Sobolev-type inequalities for a linear-plus-quadratic potential on the line

(a) A particle on the line has H = −d²/dx² + V with V = 9x² + |x|/4 (ħ²/2m = 1). E₀ is its lowest energy. Bound E₀ from below by integrals over the classically allowed region.
(b) As in (a), with V = 9x² + |x|.
(c) As in (a), with V = 9x² + 4|x|.

Bounds are rounded outwards (lower ones down, upper ones up), and integrals are rounded up. Gaps and percentages come from the rounded numbers as printed.

(a) The ground state has no node, so work among even states. By symmetry all formulas are written for x > 0.

On the line, a well −v binds with energy at most κ², where κ^(2p − 1) = Cₚ∫vᵖ, C₁ = 1/2, C₂ = 3/16 and C₃ = 5/36 (Keller's sharp form of Sobolev's inequality). V increases, so with μ = V(R) it is at least μ − v, where v = μ − V on |x| < R and 0 elsewhere.

With x = Rs, μ − V = a(1 − s²) + b(1 − s), where a = 9R² and b = R/4. With Iₚ = ∫vᵖ over (0, R), E₀ ≥ μ − (2CₚIₚ)^(2/(2p − 1)).

I₁ = R(2a/3 + b/2) = 6R³ + R²/8. At R = 0.5, with each term rounded up, that is at most 0.75 + 0.0313 = 0.7813, so E₀ ≥ 9·0.5² + (1/4)·0.5 − (0.7813)² > 1.76457.

I₂ = R(8a²/15 + 5ab/6 + b²/3) = 216R⁵/5 + 15R⁴/8 + R³/48. At R = 0.9, with each term rounded up, that is at most 25.51 + 1.24 + 0.02 = 26.77, so E₀ ≥ 9·0.9² + (1/4)·0.9 − ((3/8)·26.77)^(2/3) > 2.86142.

I₃ = R(16a³/35 + 11a²b/10 + 9ab²/10 + b³/4) = 11664R⁷/35 + 891R⁶/40 + 81R⁵/160 + R⁴/256. At R = 1.1, with each term rounded up, that is at most 649.5 + 39.5 + 0.9 + 0.1 = 690, so E₀ ≥ 9·1.1² + (1/4)·1.1 − ((5/18)·690)^(2/5) > 2.98000.

Upper bound. The mean energy of any trial state is at least E₀. The state ψ = e^(−a²x²/2) has ⟨xⁿ⁺²⟩/⟨xⁿ⟩ = (n + 1)/(2a²) and ⟨x⟩ = 1/(√π·a), and kinetic energy a²/2. So ⟨H⟩ = a²/2 + 9/(2a²) + 1/(4√π·a), which has a minimum near a = 1.74, and a = 7/4 gives E₀ ≤ 49/32 + 72/49 + 1/(7√π) < 3.08124.

So 2.98000 ≤ E₀ ≤ 3.08124, a gap of 3.3% of the zero-point energy. Numerically (uncertified) E₀ ≈ 3.081144. On the same scale the lower bounds 1.76457, 2.86142 and 2.98000 miss it by 43%, 7.1% and 3.3%, and the upper by 0.0031%.

(b) With x = Rs, μ − V = a(1 − s²) + b(1 − s), where a = 9R² and b = R.

I₁ = R(2a/3 + b/2) = 6R³ + R²/2. At R = 0.5, with each term rounded up, that is at most 0.75 + 0.125 = 0.875, so E₀ ≥ 9·0.5² + 0.5 − (0.875)² = 127/64 > 1.9843.

I₂ = R(8a²/15 + 5ab/6 + b²/3) = 216R⁵/5 + 15R⁴/2 + R³/3. At R = 0.9, with each term rounded up, that is at most 25.51 + 4.93 + 0.25 = 30.69, so E₀ ≥ 9·0.9² + 0.9 − ((3/8)·30.69)^(2/3) > 3.0925.

I₃ = R(16a³/35 + 11a²b/10 + 9ab²/10 + b³/4) = 11664R⁷/35 + 891R⁶/10 + 81R⁵/10 + R⁴/4. At R = 1, with each term rounded up, that is at most 333.3 + 89.1 + 8.1 + 0.3 = 430.8, so E₀ ≥ 9 + 1 − ((5/18)·430.8)^(2/5) > 3.2206.

Upper bound. The state ψ = e^(−a²x²/2) has ⟨xⁿ⁺²⟩/⟨xⁿ⟩ = (n + 1)/(2a²) and ⟨x⟩ = 1/(√π·a), and kinetic energy a²/2. So ⟨H⟩ = a²/2 + 9/(2a²) + 1/(√π·a), which has a minimum near a = 1.78, and a = 9/5 gives E₀ ≤ 81/50 + 25/18 + 5/(9√π) < 3.3224.

So 3.2206 ≤ E₀ ≤ 3.3224, a gap of 3.1% of the zero-point energy. Numerically (uncertified) E₀ ≈ 3.32121. On the same scale the lower bounds 1.9843, 3.0925 and 3.2206 miss it by 40%, 6.9% and 3.0%, and the upper by 0.036%.

(c) With x = Rs, μ − V = a(1 − s²) + b(1 − s), where a = 9R² and b = 4R.

I₁ = R(2a/3 + b/2) = 6R³ + 2R². At R = 0.5, with each term rounded up, that is at most 0.75 + 0.5 = 1.25, so E₀ ≥ 9·0.5² + 4·0.5 − (1.25)² = 43/16 = 2.6875.

I₂ = R(8a²/15 + 5ab/6 + b²/3) = 216R⁵/5 + 30R⁴ + 16R³/3. At R = 0.8, with each term rounded up, that is at most 14.16 + 12.29 + 2.74 = 29.19, so E₀ ≥ 9·0.8² + 4·0.8 − ((3/8)·29.19)^(2/3) > 4.0300.

I₃ = R(16a³/35 + 11a²b/10 + 9ab²/10 + b³/4) = 11664R⁷/35 + 1782R⁶/5 + 648R⁵/5 + 16R⁴. At R = 1, with each term rounded up, that is at most 333.3 + 356.4 + 129.6 + 16 = 835.3, so E₀ ≥ 9 + 4 − ((5/18)·835.3)^(2/5) > 4.1648.

Upper bound. The state ψ = e^(−a²x²/2) has ⟨xⁿ⁺²⟩/⟨xⁿ⟩ = (n + 1)/(2a²) and ⟨x⟩ = 1/(√π·a), and kinetic energy a²/2. So ⟨H⟩ = a²/2 + 9/(2a²) + 4/(√π·a), which has a minimum near a = 1.91, and a = 19/10 gives E₀ ≤ 361/200 + 450/361 + 40/(19√π) < 4.2394.

So 4.1648 ≤ E₀ ≤ 4.2394, a gap of 1.8% of the zero-point energy. Numerically (uncertified) E₀ ≈ 4.23637. On the same scale the lower bounds 2.6875, 4.0300 and 4.1648 miss it by 37%, 4.9% and 1.7%, and the upper by 0.072%.